Bazley against Temple for masses 1.2, 1 and ∞ and charges −1, −1 and 20

In the 3D continuum (ħ = 1), three particles with masses 1.2, 1 and ∞ and charges −1, −1 and 20 have
H = 5p₁²/12 + p₂²/2 + 1/r₁₂ − 20/r₁₃ − 20/r₂₃.
E is the bottom of the spectrum, with particle 3 fixed.

Final and intermediate bounds are rounded outwards (lower ones down, upper ones up). Gaps come from the printed bounds.

1. Bazley's projection. Without 1/r₁₂ the ground state is exp(−24r₁₃ − 20r₂₃), at −240 − 200 = −440, and the next level is 150 higher. That alone gives E ≥ −440. The bare ground state has ⟨r₁₂⟩ = 3/48 + 3/40 − (3·24² + 7·24·20 + 3·20²)/(2·44³) ≤ 0.1006, so by Cauchy–Schwarz 1/r₁₂ is at least 1/0.1006 times its projector. That lifts this one state and leaves the next level where it is.
E ≥ −440 + min(1/0.1006, 150) ≥ −430.06. It also shows that H's second level is at least −290.

2. Unscreened exponents. For ψ = exp(−24r₁₃ − 20r₂₃),
Hψ/ψ = −440 + 1/r₁₂.
1/r₁₃ has mean and standard deviation 24, and 1/r₂₃ has 20, independently. Particle 2's cloud has the potential 1/r − (20 + 1/r)e^(−40r), and ⟨1/r₁₂²⟩ = ∫k dk/((1 + k²/2304)(1 + k²/1600))².
⟨1/r₁₂⟩ = 24·20·(24² + 3·24·20 + 20²)/44³ ≈ 13.6138
⟨1/r₁₂²⟩ = 2·480²·976/176² − 8·480⁴·ln(24/20)/176³ ≈ 316.830, so Var(1/r₁₂) ≈ 131.49
⟨1/(r₁₂r₁₃)⟩ = 24²·20·64/44² ≈ 380.826, so their covariance is about 54.095
⟨1/(r₁₂r₂₃)⟩ = 20²·24·68/44² ≈ 337.190, so their covariance is about 64.914
H's mean is −440 + 13.6138, between −426.39 and −426.38, so E ≤ −426.38. Its variance, about 131.49, is at most 131.5.
Temple's inequality, mean − variance/(second level − mean), gives E ≥ −426.39 − 131.5/(426.38 − 290) ≥ −427.36.

3. Screened exponents. For ψ = exp(−23.7r₁₃ − 19.6r₂₃),
Hψ/ψ = −426.1175 − 0.25/r₁₃ − 0.4/r₂₃ + 1/r₁₂.
1/r₁₃ has mean and standard deviation 23.7, and 1/r₂₃ has 19.6, independently.
⟨1/r₁₂⟩ = 23.7·19.6·(23.7² + 3·23.7·19.6 + 19.6²)/43.3³ ≈ 13.38588
⟨1/r₁₂²⟩ = 2·464.52²·945.85/177.53² − 8·464.52⁴·ln(23.7/19.6)/177.53³ ≈ 306.3524, so Var(1/r₁₂) ≈ 127.17
⟨1/(r₁₂r₁₃)⟩ = 23.7²·19.6·62.9/43.3² ≈ 369.3411, so their covariance is about 52.096
⟨1/(r₁₂r₂₃)⟩ = 19.6²·23.7·67/43.3² ≈ 325.3565, so their covariance is about 62.993
H's mean is −426.1175 − 0.25·23.7 − 0.4·19.6 + 13.38588, between −426.50 and −426.49, so E ≤ −426.49. Its variance, about (0.25·23.7)² + (0.4·19.6)² + 127.17 − 0.5·52.096 − 0.8·62.993, is at most 147.3.
Temple's inequality gives E ≥ −426.50 − 147.3/(426.49 − 290) ≥ −427.58.

4. Retuned exponents, aimed at Temple's bound. For ψ = exp(−23.9r₁₃ − 19.9r₂₃),
Hψ/ψ = −523211/1200 − 1/(12r₁₃) − 0.1/r₂₃ + 1/r₁₂.
1/r₁₃ has mean and standard deviation 23.9, and 1/r₂₃ has 19.9, independently.
⟨1/r₁₂⟩ = 23.9·19.9·(23.9² + 3·23.9·19.9 + 19.9²)/43.8³ ≈ 13.5507
⟨1/r₁₂²⟩ = 2·475.61²·967.22/175.2² − 8·475.61⁴·ln(23.9/19.9)/175.2³ ≈ 313.904, so Var(1/r₁₂) ≈ 130.28
⟨1/(r₁₂r₁₃)⟩ = 23.9²·19.9·63.7/43.8² ≈ 377.433, so their covariance is about 53.571
⟨1/(r₁₂r₂₃)⟩ = 19.9²·23.9·67.7/43.8² ≈ 333.998, so their covariance is about 64.339
H's mean is −523211/1200 − (1/12)·23.9 − 0.1·19.9 + 13.5507, between −426.45 and −426.44, so E ≤ −426.44. Its variance, about ((1/12)·23.9)² + (0.1·19.9)² + 130.28 − (1/6)·53.571 − 0.2·64.339, is at most 116.5.
Temple's inequality gives E ≥ −426.45 − 116.5/(426.44 − 290) ≥ −427.31.

Result: −427.31 ≤ E ≤ −426.49. Relative to the trial state's total binding, 426.49, the gaps are 3.2% (no repulsion), 0.84% (Bazley), 0.20% (Temple, unscreened exponents), 0.26% (Temple, screened exponents) and 0.19% (Temple, retuned exponents). A large basis gives −426.56 (uncertified), 0.75 above the lower bound and 0.07 below the upper. By Eckart's inequality, the ground state's weight in exp(−23.7r₁₃ − 19.6r₂₃) is at least (426.49 − 290)/(427.31 − 290) ≥ 0.9940.

Second case. Three particles with masses 1.2, 1 and ∞ and charges −3/4, −1 and 20 have
H = 5p₁²/12 + p₂²/2 + 3/(4r₁₂) − 15/r₁₃ − 20/r₂₃.

1. Bazley's projection. Without 3/(4r₁₂) the ground state is exp(−18r₁₃ − 20r₂₃), at −135 − 200 = −335, and the next level is 405/4 higher. That alone gives E ≥ −335. The bare ground state has ⟨r₁₂⟩ = 3/36 + 3/40 − (3·18² + 7·18·20 + 3·20²)/(2·38³) ≤ 0.1156, so by Cauchy–Schwarz 3/(4r₁₂) is at least (3/4)/0.1156 times its projector.
E ≥ −335 + min((3/4)/0.1156, 405/4) = −94940/289 ≥ −328.513. It also shows that H's second level is at least −233.75.

2. Unscreened exponents. For ψ = exp(−18r₁₃ − 20r₂₃),
Hψ/ψ = −335 + 3/(4r₁₂).
1/r₁₃ has mean and standard deviation 18, and 1/r₂₃ has 20, independently. Particle 2's cloud has the potential 1/r − (20 + 1/r)e^(−40r), and ⟨1/r₁₂²⟩ = ∫k dk/((1 + k²/1296)(1 + k²/1600))².
⟨1/r₁₂⟩ = 18·20·(18² + 3·18·20 + 20²)/38³ ≈ 11.835545
⟨1/r₁₂²⟩ = 2·360²·724/76² − 8·360⁴·ln(20/18)/76³ ≈ 239.20253, so Var(1/r₁₂) ≈ 99.122
⟨1/(r₁₂r₁₃)⟩ = 18²·20·58/38² ≈ 260.27701, so their covariance is about 47.237
⟨1/(r₁₂r₂₃)⟩ = 20²·18·56/38² ≈ 279.22438, so their covariance is about 42.513
H's mean is −335 + (3/4)·11.835545, between −326.124 and −326.123, so E ≤ −326.123. Its variance, about (9/16)·99.122, is at most 55.76.
Temple's inequality, mean − variance/(second level − mean), gives E ≥ −326.124 − 55.76/(326.123 − 233.75) ≥ −326.728.

3. Screened exponents. For ψ = exp(−17.7r₁₃ − 19.8r₂₃),
Hψ/ψ = −326.5575 − 0.25/r₁₃ − 0.2/r₂₃ + 3/(4r₁₂).
1/r₁₃ has mean and standard deviation 17.7, and 1/r₂₃ has 19.8, independently.
⟨1/r₁₂⟩ = 17.7·19.8·(17.7² + 3·17.7·19.8 + 19.8²)/37.5³ ≈ 11.67467
⟨1/r₁₂²⟩ = 2·350.46²·705.33/78.75² − 8·350.46⁴·ln(19.8/17.7)/78.75³ ≈ 232.7612, so Var(1/r₁₂) ≈ 96.463
⟨1/(r₁₂r₁₃)⟩ = 17.7²·19.8·57.3/37.5² ≈ 252.7574, so their covariance is about 46.116
⟨1/(r₁₂r₂₃)⟩ = 19.8²·17.7·55.2/37.5² ≈ 272.3831, so their covariance is about 41.225
H's mean is −326.5575 − 0.25·17.7 − 0.2·19.8 + (3/4)·11.67467, between −326.187 and −326.186, so E ≤ −326.186. Its variance, about (0.25·17.7)² + (0.2·19.8)² + (9/16)·96.463 − 0.375·46.116 − 0.3·41.225, is at most 59.87.
Temple's inequality gives E ≥ −326.187 − 59.87/(326.186 − 233.75) ≥ −326.835.

4. Retuned exponents, aimed at Temple's bound. For ψ = exp(−17.9r₁₃ − 20r₂₃),
Hψ/ψ = −80041/240 − 1/(12r₁₃) + 3/(4r₁₂).
1/r₁₃ has mean and standard deviation 17.9, and 1/r₂₃ has 20, independently.
⟨1/r₁₂⟩ = 17.9·20·(17.9² + 3·17.9·20 + 20²)/37.9³ ≈ 11.800138
⟨1/r₁₂²⟩ = 2·358²·720.41/79.59² − 8·358⁴·ln(20/17.9)/79.59³ ≈ 237.78776, so Var(1/r₁₂) ≈ 98.545
⟨1/(r₁₂r₁₃)⟩ = 17.9²·20·57.9/37.9² ≈ 258.30702, so their covariance is about 47.085
⟨1/(r₁₂r₂₃)⟩ = 20²·17.9·55.8/37.9² ≈ 278.14343, so their covariance is about 42.141
H's mean is −80041/240 − (1/12)·17.9 + (3/4)·11.800138, between −326.146 and −326.145, so E ≤ −326.145. Its variance, about ((1/12)·17.9)² + (9/16)·98.545 − 0.125·47.085, is at most 51.78.
Temple's inequality gives E ≥ −326.146 − 51.78/(326.145 − 233.75) ≥ −326.707.

Result: −326.707 ≤ E ≤ −326.186. Relative to the trial state's total binding, 326.186, the gaps are 2.7% (no repulsion), 0.71% (Bazley), 0.17% (Temple, unscreened exponents), 0.20% (Temple, screened exponents) and 0.16% (Temple, retuned exponents). A large basis gives −326.223 (uncertified). By Eckart's inequality, the ground state's weight in exp(−17.7r₁₃ − 19.8r₂₃) is at least (326.186 − 233.75)/(326.707 − 233.75) ≥ 0.9943.

Third case. Three particles with masses 1.2, 1 and ∞ and charges −3/2, −1 and 20 have
H = 5p₁²/12 + p₂²/2 + 3/(2r₁₂) − 30/r₁₃ − 20/r₂₃.

1. Bazley's projection. Without 3/(2r₁₂) the ground state is exp(−36r₁₃ − 20r₂₃), at −540 − 200 = −740, and the next level is 150 higher. That alone gives E ≥ −740. The bare ground state has ⟨r₁₂⟩ = 3/72 + 3/40 − (3·36² + 7·36·20 + 3·20²)/(2·56³) ≤ 0.08784, so by Cauchy–Schwarz 3/(2r₁₂) is at least (3/2)/0.08784 times its projector.
E ≥ −740 + min((3/2)/0.08784, 150) ≥ −722.93. It also shows that H's second level is at least −590.

2. Unscreened exponents. For ψ = exp(−36r₁₃ − 20r₂₃),
Hψ/ψ = −740 + 3/(2r₁₂).
1/r₁₃ has mean and standard deviation 36, and 1/r₂₃ has 20, independently. Particle 2's cloud has the potential 1/r − (20 + 1/r)e^(−40r), and ⟨1/r₁₂²⟩ = ∫k dk/((1 + k²/5184)(1 + k²/1600))².
⟨1/r₁₂⟩ = 36·20·(36² + 3·36·20 + 20²)/56³ ≈ 15.80904
⟨1/r₁₂²⟩ = 2·720²·1696/896² − 8·720⁴·ln(36/20)/896³ ≈ 433.5330, so Var(1/r₁₂) ≈ 183.61
⟨1/(r₁₂r₁₃)⟩ = 36²·20·76/56² ≈ 628.1633, so their covariance is about 59.038
⟨1/(r₁₂r₂₃)⟩ = 20²·36·92/56² ≈ 422.4490, so their covariance is about 106.27
H's mean is −740 + (3/2)·15.80904, between −716.29 and −716.28, so E ≤ −716.28. Its variance, about (9/4)·183.61, is at most 413.2.
Temple's inequality, mean − variance/(second level − mean), gives E ≥ −716.29 − 413.2/(716.28 − 590) ≥ −719.57.

3. Screened exponents. For ψ = exp(−36r₁₃ − 19r₂₃),
Hψ/ψ = −720.5 − 1/r₂₃ + 3/(2r₁₂).
1/r₁₃ has mean and standard deviation 36, and 1/r₂₃ has 19, independently.
⟨1/r₁₂⟩ = 36·19·(36² + 3·36·19 + 19²)/55³ ≈ 15.24842
⟨1/r₁₂²⟩ = 2·684²·1657/935² − 8·684⁴·ln(36/19)/935³ ≈ 404.4433, so Var(1/r₁₂) ≈ 171.93
⟨1/(r₁₂r₁₃)⟩ = 36²·19·74/55² ≈ 602.3722, so their covariance is about 53.429
⟨1/(r₁₂r₂₃)⟩ = 19²·36·91/55² ≈ 390.9540, so their covariance is about 101.23
H's mean is −720.5 − 19 + (3/2)·15.24842, between −716.63 and −716.62, so E ≤ −716.62. Its variance, about (19)² + (9/4)·171.93 − 3·101.23, is at most 444.2.
Temple's inequality gives E ≥ −716.63 − 444.2/(716.62 − 590) ≥ −720.14.

4. Retuned exponents, aimed at Temple's bound. For ψ = exp(−35.9r₁₃ − 19.6r₂₃),
Hψ/ψ = −874901/1200 − 1/(12r₁₃) − 0.4/r₂₃ + 3/(2r₁₂).
1/r₁₃ has mean and standard deviation 35.9, and 1/r₂₃ has 19.6, independently.
⟨1/r₁₂⟩ = 35.9·19.6·(35.9² + 3·35.9·19.6 + 19.6²)/55.5³ ≈ 15.574355
⟨1/r₁₂²⟩ = 2·703.64²·1672.97/904.65² − 8·703.64⁴·ln(35.9/19.6)/904.65³ ≈ 421.14298, so Var(1/r₁₂) ≈ 178.58
⟨1/(r₁₂r₁₃)⟩ = 35.9²·19.6·75.1/55.5² ≈ 615.88402, so their covariance is about 56.765
⟨1/(r₁₂r₂₃)⟩ = 19.6²·35.9·91.4/55.5² ≈ 409.22939, so their covariance is about 103.97
H's mean is −874901/1200 − (1/12)·35.9 − 0.4·19.6 + (3/2)·15.574355, between −716.56 and −716.55, so E ≤ −716.55. Its variance, about ((1/12)·35.9)² + (0.4·19.6)² + (9/4)·178.58 − 0.25·56.765 − 1.2·103.97, is at most 333.3.
Temple's inequality gives E ≥ −716.56 − 333.3/(716.55 − 590) ≥ −719.20.

Result: −719.20 ≤ E ≤ −716.62. Relative to the trial state's total binding, 716.62, the gaps are 3.3% (no repulsion), 0.88% (Bazley), 0.41% (Temple, unscreened exponents), 0.49% (Temple, screened exponents) and 0.36% (Temple, retuned exponents). A large basis gives −716.77 (uncertified). By Eckart's inequality, the ground state's weight in exp(−36r₁₃ − 19r₂₃) is at least (716.62 − 590)/(719.20 − 590) ≥ 0.980.